Weighted Anderson clusters for the spin-1 Heisenberg sawtooth chain

Each cell n ∈ ℤ has spins aₙ and bₙ of length 1 (ħ = 1), and

H = Σₙ [aₙ·bₙ + bₙ·aₙ₊₁ + 2 aₙ·aₙ₊₁].

Bound the ground-state energy per cell, e, by sharing each coupling among its copies in a finite cluster, equally and then optimally.

Gaps come from the printed, rounded bounds.

If the translates of K add up to H, then e is at least K's lowest level. All bounds are verified and rounded outwards. On the consecutive sites a₁, b₁, a₂, equal shares give

K = a₁·b₁ + b₁·a₂ + 2 a₁·a₂.

The sectors of K begin at −4 for total spin 0 (1 multiplet), −4 for 1 (3), −1 for 2 (2) and 4 for 3 (1). So e ≥ −4.

On the consecutive sites a₁, b₁, a₂, b₂, a₃ (written a₁…a₃), equal shares give

K = (1/2) (a₁·b₁ + a₂·b₂ + b₁·a₂ + b₂·a₃) + a₁·a₂ + a₂·a₃.

The lowest sectors of K begin at −3.642 for total spin 0 (6 multiplets), −3.6464 for 1 (15), −3.281 for 2 (15) and −2.873 for 3 (10). So e ≥ −3.647.

The lowest multiplet has ⟨a₁·b₁⟩ = −1.16 and ⟨a₂·b₂⟩ = 0.23; ⟨b₁·a₂⟩ = 0.23 and ⟨b₂·a₃⟩ = −1.16. To first order, moving part of a positive coupling to a copy with a higher mean raises the level. Optimizing and rounding gives

K = 0.38 a₁·b₁ + 0.62 a₂·b₂ + 0.62 b₁·a₂ + 0.38 b₂·a₃ + a₁·a₂ + a₂·a₃.

The lowest sectors of K begin at −3.248 for total spin 0, −3.3892 for 1, −3.368 for 2 and −3.347 for 3. So e ≥ −3.390. This cluster's −3.378 in the table below uses the shares before rounding.

Matrix-product states of bond dimension χ give e ≤ −2.946 (χ = 2), −3.068 (χ = 4), −3.106 (χ = 8), −3.118 (χ = 16) and −3.137 (χ = 32 to 48). For 8 of the 13 clusters tried, picked by their results, the table has the lower bound with equal shares, that level's total spin, and the bound with optimized shares. A gap is the distance to −3.137 as a fraction of |e| ≈ 3.137.

cluster | spins | states | equal shares | total spin | gap | optimized | gap | time
a₁b₁a₂ | 3 | 27 | −4 | degenerate | 28% | −4 | 28% | 0.01 s
a₁…b₂ | 4 | 81 | −4.533 | 2 | 45% | −4 | 28% | 0.03 s
a₁…a₃ | 5 | 243 | −3.647 | 1 | 16% | −3.378 | 7.7% | 0.04 s
a₁…b₃ | 6 | 729 | −3.885 | 0 | 24% | −3.378 | 7.7% | 0.2 s
a₁…a₄ | 7 | 2187 | −3.452 | 1 | 10% | −3.306 | 5.4% | 0.3 s
a₁…b₄ | 8 | 6561 | −3.662 | 1 | 17% | −3.305 | 5.4% | 1 s
a₁…a₅ | 9 | 19683 | −3.384 | 0 | 7.9% | −3.240 | 3.3% | 5 s
b₁…b₅ | 9 | 19683 | −3.763 | 0 | 20% | −3.305 | 5.4% | 8 s

So −3.240 ≤ e ≤ −3.137. The lower bound comes from the row a₁…a₅, by a separate certificate that is not printed. Optimized, a₁…a₃ already beats the −3.384 of nine spins with equal shares. The cluster b₁…b₅, which cuts a₁·b₁, a₁·a₂ on the left and b₅·a₆, a₅·a₆ on the right, leaves an optimized gap of 0.168, which is 1.6 times the 0.103 of a₁…a₅, which cuts b₀·a₁, a₀·a₁ on the left and a₅·b₅, a₅·a₆ on the right. On a₁…a₄ optimizing gains 0.146. With the rest kept equal, reweighting aₙ·bₙ and bₙ·aₙ₊₁ alone recovers 56% of the unrounded gain; aₙ·aₙ₊₁ alone, under 0.1% (separate gains need not add up).

On a₁…a₅, the rounded shares below, listed from left to right, prove e ≥ −3.249. This cluster's −3.240 in the table above uses the shares before rounding. At the optimum, some state of the lowest level gives all copies of a term one mean. The means are uncertified.

term | copies' means at equal shares | new shares | common mean at the optimum | trial state
aₙ·bₙ | −1.07, −0.33, −0.38, −0.11 | 0.1, 0.35, 0.37, 0.18 | −0.433 | −0.430
bₙ·aₙ₊₁ | −0.11, −0.38, −0.33, −1.07 | 0.18, 0.37, 0.35, 0.1 | −0.433 | −0.430
aₙ·aₙ₊₁ | −1.24, −1.20, −1.20, −1.24 | 0.31, 0.69, 0.69, 0.31 | −1.186 | −1.139

Periodic rings have the uncertified energies per cell −3.0000 for 3 cells (above [−3.240, −3.137]), −3.2720 for 4 (below) and −3.1229 for 5 (above).

With coupling J on aₙ·aₙ₊₁, the cluster a₁…a₃ has these rounded best shares. The upper bounds use χ ≤ 16.

J | equal-share bound | shares of aₙ·bₙ | bₙ·aₙ₊₁ | aₙ·aₙ₊₁ | e ≥ | e ≤
0.5 | −2.487 | 0.45, 0.55 | 0.55, 0.45 | 0.25, 0.25 | −2.4786 | −2.4690
1 | −2.5 | 0.4, 0.6 | 0.6, 0.4 | 0.5, 0.5 | −2.471 | −2.339
3 | −5.057 | 0.4, 0.6 | 0.6, 0.4 | 1.5, 1.5 | −4.757 | −4.382
4 | −6.514 | 0.4, 0.6 | 0.6, 0.4 | 2, 2 | −6.186 | −5.731